The critical coupling of a confined well in five dimensions

(a) A particle in five dimensions is kept in r < 1, with ∂ψ/∂n = −2ψ at r = 1. It has H = p² − λv, with ħ = 1 and v = 1/r. Enclose the coupling λ₁ above which it has a negative level.
(b) Enclose the coupling λ₁ above which it has a negative level with angular momentum ℓ = 1. The rest is as in (a).

Bounds are rounded outwards (lower ones down, upper ones up). Gaps and percentages come from the rounded numbers as printed.

(a) The lowest state f is radial. Here ∇²f = f″ + 4f′/r, with weight r⁴. The wall sets f′(1) = −2f(1). Let G invert f ↦ −∇²f; here Grⁿ = ((n + 4)/2 − rⁿ⁺²)/((n + 2)(n + 5)). Then 1/λ₁ is the top eigenvalue of the positive Birman–Schwinger operator K = Gv. The trace of K is (Gv)(0) = 3/8, so λ₁ ≥ 8/3 > 2.6666.

For f > 0 and g = Kf, −∇²g = vf, so Barta's inequality and the Rayleigh quotient of g give inf f/g ≤ λ₁ ≤ ∫vfg/∫vg². Integrals use ∫rⁿ = 1/(n + 5) with the weight.

With f = 1, vf = 1/r and g = (1/8)h, where h = 3 − 2r.
  (3 − 2r)(f/g − 8/3) = 16r/3 ≥ 0
  ∫vfh = 3/4 − 2/5 = 7/20
  ∫vh² = 9/4 − 12/5 + 2/3 = 31/60
So λ₁ ≥ 8/3 > 2.6666 and λ₁ ≤ 8·(7/20)/(31/60) = 168/31 < 5.4194.

With f = 3 − 2r, vf = 3/r − 2 and g = (1/40)h, where h = 29 − 30r + 8r².
  (29 − 30r + 8r²)(f/g − 33/8) = 3/8 + 175r/4 − 33r² = r(175/4 − 33r) + 3/8 ≥ 0
  ∫vfh = 87/4 − 148/5 + 14 − 16/7 = 541/140
  ∫vh² = 841/4 − 348 + 682/3 − 480/7 + 8 = 2437/84
So λ₁ ≥ 33/8 = 4.125 and λ₁ ≤ 40·(541/140)/(2437/84) = 12984/2437 < 5.3279.

With f = 29 − 30r + 8r², vf = 29/r − 30 + 8r and g = (1/72)h, where h = 431 − 522r + 216r² − 32r³.
  (431 − 522r + 216r² − 32r³)(f/g − 29/6) = 29/6 + 363r − 468r² + 464r³/3 = r(1 − r)(940/3 − 464r/3) + 149r/3 + 29/6 ≥ 0
  ∫vfh = 12499/4 − 28068/5 + 12686/3 − 11584/7 + 336 − 256/9 = 494569/1260
  ∫vh² = 185761/4 − 449964/5 + 76446 − 253088/7 + 10008 − 1536 + 512/5 = 743739/140
So λ₁ ≥ 29/6 > 4.8333 and λ₁ ≤ 72·(494569/1260)/(743739/140) < 5.3199.

So 4.8333 ≤ λ₁ ≤ 5.3199, a gap of 9.1% of λ₁ itself. Numerically (uncertified) λ₁ ≈ 5.31893. On the same scale the lower bounds 2.6666, 2.6666, 4.1250 and 4.8333 miss it by 50%, 50%, 22% and 9.1%, and the upper bounds 5.4194, 5.3279 and 5.3199 by 1.9%, 0.17% and 0.018%.

(b) Writing ψ = rYf(r), with Y a spherical harmonic, makes f a radial function in 7 dimensions, with ∇²f = f″ + 6f′/r and weight r⁶. The wall sets f′(1) = −3f(1). Let G invert f ↦ −∇²f; here Grⁿ = ((n + 5)/3 − rⁿ⁺²)/((n + 2)(n + 7)). The trace of K is (Gv)(0) = 2/9, so λ₁ ≥ 9/2 = 4.5.

Integrals use ∫rⁿ = 1/(n + 7) with the weight.

With f = 1, vf = 1/r and g = (1/18)h, where h = 4 − 3r.
  (4 − 3r)(f/g − 9/2) = 27r/2 ≥ 0
  ∫vfh = 2/3 − 3/7 = 5/21
  ∫vh² = 8/3 − 24/7 + 9/8 = 61/168
So λ₁ ≥ 9/2 = 4.5 and λ₁ ≤ 18·(5/21)/(61/168) = 720/61 < 11.8033.

With f = 4 − 3r, vf = 4/r − 3 and g = (1/126)h, where h = 67 − 84r + 27r².
  (67 − 84r + 27r²)(f/g − 15/2) = 3/2 + 252r − 405r²/2 = r(252 − 405r/2) + 3/2 ≥ 0
  ∫vfh = 134/3 − 537/7 + 45 − 9 = 83/21
  ∫vh² = 4489/6 − 1608 + 5337/4 − 504 + 729/10 = 2599/60
So λ₁ ≥ 15/2 = 7.5 and λ₁ ≤ 126·(83/21)/(2599/60) = 29880/2599 < 11.4968.

With f = 67 − 84r + 27r², vf = 67/r − 84 + 27r and g = (1/72)h, where h = 514 − 804r + 432r² − 81r³.
  (514 − 804r + 432r² − 81r³)(f/g − 28/3) = 80/3 + 1456r − 2088r² + 756r³ = 756r(r − 29/21)² + 80/3 + 100r/7 ≥ 0
  ∫vfh = 17219/3 − 97044/7 + 55179/4 − 7047 + 9234/5 − 2187/11 = 1256501/4620
  ∫vh² = 132098/3 − 826512/7 + 136314 − 86436 + 158436/5 − 69984/11 + 2187/4 = 7896929/4620
So λ₁ ≥ 28/3 > 9.3333 and λ₁ ≤ 72·(1256501/4620)/(7896929/4620) < 11.4562.

So 9.3333 ≤ λ₁ ≤ 11.4562, a gap of 19% of λ₁ itself. Numerically (uncertified) λ₁ ≈ 11.44864. On the same scale the lower bounds 4.5000, 4.5000, 7.5000 and 9.3333 miss it by 61%, 61%, 34% and 18%, and the upper bounds 11.8033, 11.4968 and 11.4562 by 3.1%, 0.42% and 0.066%.